Freezing one spin at a time: a lower bound for an 11-site piece of the triangular lattice in the Hubbard model

The sites, with one orbital each, lie on a triangular grid:

 1   2   3       4
   5   6   7   8   9
    10          11

The 17 nearest-neighbour bonds are 1–2–3, 5–6–7–8–9, 1–5, 2–5, 2–6, 3–6, 3–7, 4–8, 4–9, 5–10, 6–10, 8–11 and 9–11. The Hamiltonian is H = −t Σ hᵢⱼ + U Σ nᵢ↑nᵢ↓, where hᵢⱼ = Σσ (c†ᵢσ cⱼσ + h.c.) hops along a bond. Here t = −1 and U = 3, so energies are in units of |t|.

We bound E₀, the lowest energy of this finite lattice model with 12 electrons, from below using only 11×11 matrices.

Bounds are rounded outwards (lower ones down, upper ones up), unless marked “about”. Gaps and percentages come from the printed numbers.

The one-electron levels are −2.114, −1.618, −1.581, −1.290, −1.192, −0.260, 0, 0.618, 1.291, 2.664 and 3.481, so 12 free electrons close a shell below a gap of 0.260. Minimizing the one-body part and the interaction separately gives about −13.11. From above, the best determinant found, which breaks spin symmetry with |n↑ − n↓| up to 0.69, gives −6.675 and a Lanczos vector of spin 0 over 213,444 determinants gives E₀ ≤ −7.717, a correlation energy of 1.042.

Every multiplet has a state with six electrons of each spin. Write H = H↑ + H↓, where H↑ has the up spins' one-body terms and half of the interaction. The down electrons don't move in H↑ (a Falicov–Kimball model), so its minimum is found by freezing them on six sites, raising those by 1.5, and filling the lowest six levels. H↓ has the same minimum. There are 462 patterns, in 336 symmetry classes, and all were bounded in interval arithmetic in 0.01 s. These are the lowest eight and the highest two. A bond is cut if just one of its ends holds a frozen electron.

frozen on | equivalent patterns | bonds cut | moving electrons there | energy ≥
{2, 4, 5, 7, 10, 11} | 1 | 13 | 2.08 | −4.3970
{2, 4, 7, 8, 10, 11} | 1 | 11 | 2.05 | −4.3883
{1, 3, 4, 5, 10, 11} | 1 | 11 | 2.12 | −4.3844
{2, 4, 6, 7, 10, 11} | 1 | 12 | 2.07 | −4.3810
{1, 3, 4, 6, 10, 11} | 1 | 12 | 2.12 | −4.3743
{2, 3, 4, 7, 10, 11} | 1 | 12 | 2.12 | −4.3610
{1, 4, 6, 7, 10, 11} | 1 | 12 | 2.12 | −4.3610
{2, 4, 7, 9, 10, 11} | 1 | 12 | 2.07 | −4.3603
{3, 4, 6, 7, 8, 9} | 2 | 6 | 2.42 | −3.5271
{4, 5, 6, 7, 8, 9} | 2 | 9 | 2.25 | −3.5040

With {2, 4, 5, 7, 10, 11} frozen, the filled levels are −1.514, −1.286, −0.916, −0.798, −0.399 and 0.515, and the next is 1.500. No pattern cuts more than its 13 bonds. Before rounding, the filled levels add up to the table's first energy, so E₀ ≥ 2×(−4.3970) = −8.7940. That closes 80% of the distance from −13.11 to the upper bound and leaves 103% of the correlation energy.

Nothing yet makes the frozen and the moving electrons share one density, as the two spins do at Sᶻ = 0 in any multiplet. Adding Σ wᵢ(nᵢ↑ − nᵢ↓) to H↑ and subtracting it from H↓ leaves H unchanged, and keeps the halves mirror images. A moving electron now pays wᵢ and a frozen one −wᵢ. The table gives mean densities per spin and site for the pattern above, each rounded on its own, and tuned values of w, with w₁ = 0.

equivalent sites | frozen | moving | trial state | w
1 | 0 | 0.83 | 0.52 | 0
2 | 1 | 0.42 | 0.55 | 0.07
3 | 0 | 0.78 | 0.54 | 0.01
4, 11 | 1 | 0.21 | 0.55 | 0
5 | 1 | 0.57 | 0.57 | 0.08
6 | 0 | 0.77 | 0.58 | 0.09
7 | 1 | 0.35 | 0.54 | 0
8 | 0 | 0.76 | 0.56 | 0.09
9 | 0 | 0.78 | 0.54 | 0.11
10 | 1 | 0.31 | 0.50 | −0.07

lowest patterns now | bonds cut | filled levels' sum ≥ | Σw over the pattern | energy ≥
{2, 3, 4, 5, 6, 11} | 10 | −3.9469 | 0.25 | −4.1969
{2, 4, 5, 7, 10, 11} | 13 | −4.1164 | 0.08 | −4.1964
{1, 3, 4, 5, 6, 11} | 12 | −4.0131 | 0.18 | −4.1931
{2, 4, 7, 8, 10, 11} | 11 | −4.0997 | 0.09 | −4.1897
{2, 4, 6, 7, 10, 11} | 12 | −4.0991 | 0.09 | −4.1891
{2, 4, 7, 9, 10, 11} | 12 | −4.0775 | 0.11 | −4.1875

So E₀ ≥ 2×(−4.1969) = −8.3938, and the gap shrinks by 37%, to 65% of the correlation energy. For other U and electron numbers N the same steps give:

U | N | a lowest pattern at w = 0 | bonds cut | E₀ ≥ | with tuned w | E₀ ≤ (determinant)
−4 | 12 | {1, 3, 5, 6, 8, 9} | 13 | −33.592 | −32.906 | −31.139
0.5 | 12 | {1, 2, 3, 4, 10, 11} | 11 | −14.736 | −14.463 | −14.388
2 | 12 | {1, 3, 4, 5, 10, 11} | 11 | −10.990 | −10.594 | −9.637
4 | 12 | {2, 4, 7, 8, 10, 11} | 11 | −6.826 | −6.428 | −4.179
8 | 12 | {2, 4, 7, 8, 10, 11} | 11 | −0.326 | −0.034 | 2.697
16 | 12 | {2, 4, 6, 7, 10, 11} | 12 | 9.811 | 9.953 | 12.568
3 | 6 | {1, 4, 9} | 5 | −10.086 | −9.622 | −8.666
3 | 8 | {1, 4, 9, 11} | 5 | −11.672 | −10.923 | −9.309
3 | 10 | {1, 4, 7, 10, 11} | 11 | −11.745 | −10.500 | −8.659
3 | 14 | {1, 2, 3, 5, 6, 8, 10} | 6 | −4.603 | −4.060 | −2.869
3 | 16 | {1, 2, 3, 5, 6, 7, 8, 9} | 6 | 1.211 | 1.933 | 2.729
3 | 18 | {2, 3, 4, 5, 6, 7, 8, 9, 11} | 4 | 9.037 | 9.640 | 9.973